Weighted Anderson clusters for a spin-½ Heisenberg strip with two sites, two triangles and three squares per cell

Each cell n ∈ ℤ has spins aₙ and bₙ of length ½ (ħ = 1), and

H = Σₙ [aₙ·bₙ + bₙ·aₙ₊₁ + aₙ·bₙ₊₁ + bₙ·aₙ₊₂ + aₙ·aₙ₊₂].

Bound the ground-state energy per cell, e, by sharing each coupling among its copies in a finite cluster, equally and then optimally.

Gaps come from the printed, rounded bounds.

If the translates of K add up to H, then e is at least K's lowest level. All bounds are verified and rounded outwards. On the consecutive sites a₁, b₁, a₂, b₂, a₃ (written a₁…a₃), equal shares give

K = (1/2) (a₁·b₁ + a₂·b₂ + b₁·a₂ + b₂·a₃) + a₁·b₂ + b₁·a₃ + a₁·a₃.

The sectors of K begin at −(4 + √6)/4 ≈ −1.6124 for total spin ½ (5 multiplets), −0.576 for 3/2 (4) and 1.25 for 5/2 (1). So e ≥ −1.613.

The lowest multiplet has ⟨a₁·b₁⟩ = −0.08 and ⟨a₂·b₂⟩ = −0.23; ⟨b₁·a₂⟩ = −0.23 and ⟨b₂·a₃⟩ = −0.08. To first order, moving part of a positive coupling to a copy with a higher mean raises the level. Optimizing and rounding gives

K = (2/3) a₁·b₁ + (1/3) a₂·b₂ + (1/3) b₁·a₂ + (2/3) b₂·a₃ + a₁·b₂ + b₁·a₃ + a₁·a₃.

The sectors of K begin at −19/12 for total spin ½, −0.615 for 3/2 and 1.25 for 5/2. So e ≥ −19/12.

Matrix-product states of bond dimension χ give e ≤ −1.003 (χ = 2), −1.138 (χ = 4), −1.187 (χ = 8), −1.196 (χ = 16) and −1.198 (χ = 32 to 48). For 11 of the 19 clusters tried, picked by their results, the table has the lower bound with equal shares, that level's total spin, and the bound with optimized shares. A gap is the distance to −1.198 as a fraction of |e| ≈ 1.198.

cluster | spins | states | equal shares | total spin | gap | optimized | gap | time
a₁…a₃ | 5 | 32 | −1.613 | ½ | 35% | −19/12 | 32% | 0.01 s
a₁…b₃ | 6 | 64 | −1.630 | 0 | 36% | −19/12 | 32% | 0.01 s
a₁…a₄ | 7 | 128 | −1.405 | ½ | 17% | −1.25 | 4.3% | 0.03 s
a₁…b₄ | 8 | 256 | −1.364 | 0 | 14% | −1.25 | 4.3% | 0.09 s
a₁…a₅ | 9 | 512 | −1.312 | ½ | 9.5% | −1.242 | 3.7% | 0.09 s
a₁…b₅ | 10 | 1024 | −1.329 | 0 | 11% | −1.239 | 3.4% | 0.3 s
a₁…a₆ | 11 | 2048 | −1.285 | ½ | 7.3% | −1.233 | 2.9% | 0.7 s
a₁…b₆ | 12 | 4096 | −1.301 | 0 | 8.6% | −1.233 | 2.9% | 3 s
a₁…a₇ | 13 | 8192 | −1.268 | ½ | 5.8% | −1.224 | 2.2% | 5 s
b₁…b₇ | 13 | 8192 | −1.306 | ½ | 9.0% | −1.225 | 2.3% | 3 s
b₁…a₈ | 14 | 16384 | −1.281 | 0 | 6.9% | −1.222 (unconverged) | 2.0% | 15 s

So −1.222 ≤ e ≤ −1.198. The lower bound comes from the row b₁…a₈, by a separate certificate that is not printed. Optimized, a₁…a₄ already beats the −1.268 of 13 spins with equal shares.

On a₁…a₇, the rounded shares below, listed from left to right, prove e ≥ −1.224. At the optimum, some state of the lowest level gives all copies of a term one mean. The means are uncertified.

term | copies' means at equal shares | new shares | common mean at the optimum | trial state
aₙ·bₙ | −0.38, −0.32, −0.36, −0.32, −0.30, −0.43 | 0.01, 0.21, 0.24, 0.31, 0.22, 0.01 | −0.370 | −0.373
bₙ·aₙ₊₁ | −0.43, −0.30, −0.32, −0.36, −0.32, −0.38 | 0.01, 0.22, 0.31, 0.24, 0.21, 0.01 | −0.370 | −0.375
aₙ·bₙ₊₁ | −0.44, −0.39, −0.30, −0.33, −0.40 | 0.2, 0.2, 0.23, 0.33, 0.04 | −0.329 | −0.305
bₙ·aₙ₊₂ | −0.40, −0.33, −0.30, −0.39, −0.44 | 0.04, 0.33, 0.23, 0.2, 0.2 | −0.329 | −0.307
aₙ·aₙ₊₂ | 0.20, 0.17, 0.14, 0.17, 0.20 | 0.12, 0.26, 0.24, 0.26, 0.12 | 0.176 | 0.161

Periodic rings have the uncertified energies per cell −1.2308 for 6 cells (below [−1.222, −1.198]), −1.2186 for 7 (inside) and −1.2136 for 8 (inside).

With coupling J on aₙ·aₙ₊₂, the cluster a₁…a₃ has these rounded best shares. The upper bounds use χ ≤ 16.

J | equal-share bound | shares of aₙ·bₙ | bₙ·aₙ₊₁ | e ≥ | e ≤
0.25 | −1.720 | 0.55, 0.45 | 0.45, 0.55 | −1.717 | −1.330
0.5 | −1.676 | 0.6, 0.4 | 0.4, 0.6 | −1.669 | −1.283
1.5 | −1.656 | 0.75, 0.25 | 0.25, 0.75 | −1.527 | −1.128
2 | −2.025 | 1, 0 | 0, 1 | −1.5 | −1.160